Frustrated array of π junctions on the maple-leaf lattice: moment bootstrap

On the infinite maple-leaf lattice (the 3.3.3.3.6 tiling, whose bonds form disjoint hexagons, disjoint triangles and dimers), each site has a phase θ and an integer charge n = −i∂/∂θ. A site has 2 hexagon bonds, 2 triangle bonds and 1 dimer bond. With θ_ij = θ_i − θ_j,
H = ½ Σ n_i² + Σ_hexagon cos θ_ij + Σ_triangle cos θ_ij + 2 Σ_dimer cos θ_ij.
Bound the ground-state energy per site, e.

Bounds and proved ranges are rounded outwards (lower ends down, upper ends up). Gaps come from the rounded bounds.

A first lower bound is an uncertainty relation. Let C + iS = −Σ_hexagon exp i(θ − θ_j) − Σ_triangle exp i(θ − θ_j) − 2 exp i(θ − θ_dimer) around a site, so that C² + S² ≤ 36. For A = n − i(1/4)S, A†A ≥ 0 reads n² ≥ ¼C − (1/16)S². A site's energy is at least ½n² − ½C ≥ (1/32)C² − (3/8)C − 9/8, so e ≥ −9/4.

Trial states give the upper bounds −0.590 from a mean-field product with |⟨exp iθ⟩| = 0.80 to 0.85; −0.650 from a product of clusters of 4 sites.

The bootstrap works with the moments of a large periodic lattice's ground state, which stays a ground state when averaged over the space group, complex conjugation, the global phase and (θ, n) → (−θ, −n). Let 1 be a neighbour of site 0 across a hexagon bond, 2 be a neighbour across a triangle bond and 3 be a neighbour across a dimer bond, with a prime for another such neighbour, and average over the choices. Products are Weyl-ordered. Then
e = ½⟨n²⟩ + ⟨cos(θ₀ − θ₁)⟩ + ⟨cos(θ₀ − θ₂)⟩ + ⟨cos(θ₀ − θ₃)⟩.
Minimizing this under constraints that the ground state obeys gives a lower bound. For any operators O, the matrix ⟨O†O′⟩ is positive (positivity), and ⟨[H, O]⟩ = 0 (stationarity). As no O can lower the energy, the matrix G(O, O′) = ½⟨O†[H, O′] + O′†[H, O]⟩ is positive too (stability). For example,
⟨[H, n₀ exp i(θ₀ − θ₁)]⟩ = 1/2 + ½⟨cos(θ₁ − θ₁′)⟩ + ⟨cos(θ₁ − θ₂)⟩ + ⟨cos(θ₁ − θ₃)⟩ − ⟨n₀n₁ cos(θ₀ − θ₁)⟩ + ⟨n₀² cos(θ₀ − θ₁)⟩ − ½⟨cos(2θ₀ − 2θ₁)⟩ − ½⟨cos(2θ₀ − θ₁ − θ₁′)⟩ − ⟨cos(2θ₀ − θ₁ − θ₂)⟩ − ⟨cos(2θ₀ − θ₁ − θ₃)⟩ = 0
⟨[H, n₀ exp i(θ₀ − θ₂)]⟩ = 1/2 + ⟨cos(θ₁ − θ₂)⟩ + ½⟨cos(θ₂ − θ₂′)⟩ + ⟨cos(θ₂ − θ₃)⟩ − ⟨n₀n₂ cos(θ₀ − θ₂)⟩ + ⟨n₀² cos(θ₀ − θ₂)⟩ − ½⟨cos(2θ₀ − 2θ₂)⟩ − ⟨cos(2θ₀ − θ₁ − θ₂)⟩ − ½⟨cos(2θ₀ − θ₂ − θ₂′)⟩ − ⟨cos(2θ₀ − θ₂ − θ₃)⟩ = 0
G(n, n) = −⟨cos(θ₀ − θ₁)⟩ − ⟨cos(θ₀ − θ₂)⟩ − ⟨cos(θ₀ − θ₃)⟩
G(exp(iθ), exp(iθ)) = 1/2
G(n exp(iθ), n exp(iθ)) = 1/8 + (3/2)⟨n²⟩ − ⟨cos(θ₀ − θ₁)⟩ − ⟨cos(θ₀ − θ₂)⟩ − ⟨cos(θ₀ − θ₃)⟩
G(exp(iθ), n exp(iθ)) = 1/4 + ⟨n²⟩

The first rung is positivity for the operators 1, n₀, and n_j and exp ±iθ_0j for the 5 neighbours j of site 0. Later rungs add stationarity and stability, which grow with the moments in use, and these groups of operators (not counting any that the first rung has):
phases (30 operators): exp iθ within three steps
far (41 operators): n and exp iθ_ij on bonds with an end within one step
two-step (38 operators): exp iθ_ik for two-step paths ijk that contain site 0
doubles (10 operators): exp 2iθ_ij on bonds at site 0
kicks (32 operators): exp iθ_i times 1, n_i, n_j or exp iθ_ij on the same bonds
currents (20 operators): n_i exp ±iθ_ij there
Each dual certificate is checked in interval arithmetic. Its residual is controlled by a priori bounds from ⟨n²⟩ ≤ 6.1, which holds because e is at most the energy of n = 0.

Each row keeps the earlier constraints. Where there was a choice, the first column shows the gap that each candidate would leave, and the best was taken. Gaps to −0.650 are relative to the best trial state's gain over the state n = 0, which is 0.650.
gap if added | added | moments | largest matrix | e ≥ | gap | seconds (other candidates excluded)
– | first rung | 30 | 17 | −1.025 | 58% | 0.02
phases 58%, far 55%, two-step 43%, doubles 58%, kicks 40%, currents 40%, stationarity 58%, stability 58% | kicks | 137 | 32 | −0.907 | 40% | 0.02
phases 36%, far 34%, two-step 34%, doubles 40%, currents 40%, stationarity 39%, stability 40% | two-step | 377 | 55 | −0.870 | 34% | 0.1
phases 33%, far 33%, doubles 34%, currents 29%, stationarity 33%, stability 34% | currents | 425 | 75 | −0.839 | 29% | 0.2
phases 29%, far 28%, doubles 27%, stationarity 28%, stability 28% | doubles | 562 | 85 | −0.828 | 27% | 0.2
phases 27%, far 26%, stationarity 27%, stability 27% | far | 940 | 118 | −0.819 | 26% | 0.6
phases 26%, stationarity 26%, stability 26% | stationarity | 940 | 118 | −0.816 | 26% | 0.7
phases 26%, stability 25% | stability | 2376 | 118 | −0.811 | 25% | 9
– | phases | 3218 | 118 | −0.811 | 25% | 24
The last rung has 418 stationarity equations. Its gap is 29% without currents, 26% without two-step, 26% without far, 26% without stationarity, 26% without doubles, 26% without stability and still 25% without kicks or without phases.

Some optimal moments of the first and last rungs follow. They are uncertified, and quantities at an optimum use their unrounded values. Extremizing a moment on the last rung, with the energy held below the best trial state's, proves a range for it. A dash marks a first-rung moment that isn't in e, or a range that wasn't calculated.
moment | first rung | last rung | proved range
⟨n²⟩ | 0.40 | 0.58 | 0.33 to 0.83
⟨cos(θ₀ − θ₁)⟩ | −0.39 | −0.37 | −0.65 to 0.08
⟨cos(θ₀ − θ₂)⟩ | −0.39 | −0.31 | −0.39 to 0.25
⟨cos(θ₀ − θ₃)⟩ | −0.440 | −0.421 | –
⟨n₀n₁⟩ | – | −0.080 | –
⟨cos(2θ₀ − 2θ₁)⟩ | – | −0.116 | –
At the last optimum, G(exp(iθ), n exp(iθ))² ≤ G(exp(iθ), exp(iθ)) G(n exp(iθ), n exp(iθ)) reads 0.830² ≤ 0.500 × 2.10. In all, −0.811 ≤ e ≤ −0.650. Fitted to the last rung's moments, the operator A ≈ n₀ + 0.46i Σ_hexagon sin θ_0j + 0.48i Σ_triangle sin θ_0j + 0.9i Σ_dimer sin θ_0j + 0.075i Σ_hexagon sin 2θ_0j + 0.096i Σ_triangle sin 2θ_0j + 0.11i Σ_dimer sin 2θ_0j has ⟨A†A⟩ = 0.012 before rounding, against 0.58 for its first term alone, so its square is a nearly tight constraint.

With kicks, two-step, currents, doubles and far added, at other Josephson couplings:
factor | e ≥ | trial state's e | ⟨n²⟩
1/4 | −0.105 | −0.064 | 0.02 to 0.37
1/2 | −0.313 | −0.217 | 0.06 to 0.73
2 | −1.98 | −1.63 | 0.26 to 2.17
4 | −4.49 | −3.83 | 0.40 to 3.63